A three-state model of the π population of O8 in the p-benzosemiquinone anion, bounded by hand

The p-benzosemiquinone anion, C₆H₄O₂⁻, is the planar ring C(O)–CH–CH–C(O)–CH–CH, numbered 1 to 6 in that order, with O7 on C1 and O8 on C4. The ring atoms lie on a circle in the yz plane, with z pointing from its centre to C1 and numbers increasing from +z towards +y, and outside bonds are radial. Its bonds, and their symmetric copies, are C1–C2 = 1.45, C2–C3 = 1.38, C1–O7 = 1.27 and C–H = 1.09 Å. Take the Coulomb Hamiltonian Ĥ of 9 π electrons (48 more are frozen) in 8 orbitals: π₁² π₂² π₃² π₄² π₅¹ of Hartree–Fock (ROHF) in cc-pVDZ, and the 3 virtual π combinations closest to the STO-3G space. A is the π population of O8, the number of electrons in its atomic orbital, averaged over its D₂h images. Atomic orbitals are the valence STO-3G functions, projected on the active orbitals and Löwdin-orthogonalized.

Keep only the ROHF determinant Φ and the normalized parts π₃ → π₇ of ĤΦ and π₂ → π₅ of AΦ. In that order, rounding defines a finite model. With rows separated by semicolons, the energy above Φ's, in 0.01 Eh, is
H = [0, 7, 0; 7, 55, −9; 0, −9, 29],
and A = 1.5435 + 0.01B, with
B = [0, 0, 23; 0, −16, 0; 23, 0, −11].
Enclose ⟨B⟩ in the lowest eigenvector ψ of H, whose eigenvalue is E₀. Bounds are rounded outwards.

The bounds on s² and 2sΔ, and the second proof's energy U, are rounded up before they are used. Widths and the percentage come from the printed numbers.

Without its first row and column, H has Gershgorin discs that start at 55 − 9 = 46 and 29 − 9 = 20. By interlacing, its second eigenvalue is at least β = 20. The discs of B give −34 ≤ B ≤ 23. A trial vector with mean energy U and variance σ² is within an angle of ψ whose sine s obeys s² ≤ σ²/(σ² + (β − U)²). If B has mean b and variance Δ² in it, splitting ψ along and across it gives b − 2sΔ − s²(b + 34) ≤ ⟨B⟩ ≤ b + 2sΔ + s²(23 − b).

Φ itself has U = b = 0, σ² = 7² = 49 and Δ² = 23² = 529. So s² ≤ 49/(49 + 20²) ≈ 0.110, 2sΔ ≤ 15.3, and ⟨B⟩ lies in [−20, 18].

First-order perturbation theory gives (1, −7/55, 0/29), and 20 times that rounds to v = (20, −3, 0). Then v·v = 409, Hv = (−21, −25, 27) and Bv = (0, 48, 460), so U = −345/409 ≈ −0.84352, σ² = 1795/409 − U² ≈ 3.6772, b = −144/409 ≈ −0.352 and Δ² = 213904/409 − b² ≈ 522.9. So s² ≤ 3.6772/(3.6772 + 20.844²) ≈ 0.00840, 2sΔ ≤ 4.20, and ⟨B⟩ lies in [−4.9, 4.1].

Correcting each entry but the first by its residual over H_ii − U gives (20, −3 + 27.5/55.8, −27/29.8), and 5 times that rounds to v = (100, −13, −5). Then v·v = 10194, Hv = (−91, 30, −28) and Bv = (−115, 208, 2355), so U = −9350/10194 ≈ −0.917206, σ² = 9965/10194 − U² ≈ 0.13627, b = −25979/10194 ≈ −2.548 and Δ² = 5602514/10194 − b² ≈ 543.1. So s² ≤ 0.13627/(0.13627 + 20.917²) ≈ 0.000312, 2sΔ ≤ 0.824, and ⟨B⟩ lies in [−3.4, −1.7].

Correcting each entry but the first by its residual over H_ii − U gives (100, −13 − 18.1/55.9, −5 + 32.6/29.9), and 5 times that rounds to v = (500, −67, −20). Then v·v = 254889, Hv = (−469, −5, 23) and Bv = (−460, 1072, 11720), so U = −234625/254889 ≈ −0.9204987, σ² = 220515/254889 − U² ≈ 0.017823, b = −536224/254889 ≈ −2.104 and Δ² = 138719184/254889 − b² ≈ 539.8. So s² ≤ 0.017823/(0.017823 + 20.92²) ≈ 4.08×10⁻⁵, 2sΔ ≤ 0.297, and ⟨B⟩ lies in [−2.41, −1.80].

A second proof needs no gap. If H + λB − L is positive, its mean in ψ gives λ⟨B⟩ ≥ L − E₀ ≥ L − U, with U = −0.92049 from the last v. Each L is just under the lowest eigenvalue of H + λB, found numerically, at the best of 12 round λ of each sign. For λ = 0.005 and L = −0.93168 that matrix is [0.93168, 7, 0.115; 7, 55.85168, −9; 0.115, −9, 29.87668]. Eliminating from the last row up, exactly but shown rounded, leaves [0.931237, 7.034642; 7.034642, 53.140535], and finally 0.931237 − 7.034642²/53.140535 ≈ 5×10⁻⁶. All pivots are positive, so ⟨B⟩ ≥ (−0.93168 + 0.92049)/0.005 = −2.238.

For λ = −0.005 and L = −0.91093 that matrix is [0.91093, 7, −0.115; 7, 55.99093, −9; −0.115, −9, 29.96593]. Eliminating from the last row up, exactly but shown rounded, leaves [0.910489, 6.965461; 6.965461, 53.28786], and finally 0.910489 − 6.965461²/53.28786 ≈ 7×10⁻⁶. All pivots are positive, so ⟨B⟩ ≤ (−0.91093 + 0.92049)/(−0.005) = −1.912.

The second proof's interval is 1.9 times narrower than the first proof's best. Together they put ⟨B⟩ in [−2.238, −1.912], and this model's ⟨A⟩ in [1.52112, 1.52438]. Diagonalization (uncertified) gives E₀ = −0.92082, a second eigenvalue of 26.3 against β = 20, and ⟨B⟩ = −2.075, of whose size the width is 16%. With all ²B₂g states of these orbitals, ⟨A⟩ would be 1.482; the bounds cover neither the truncation nor the rounding.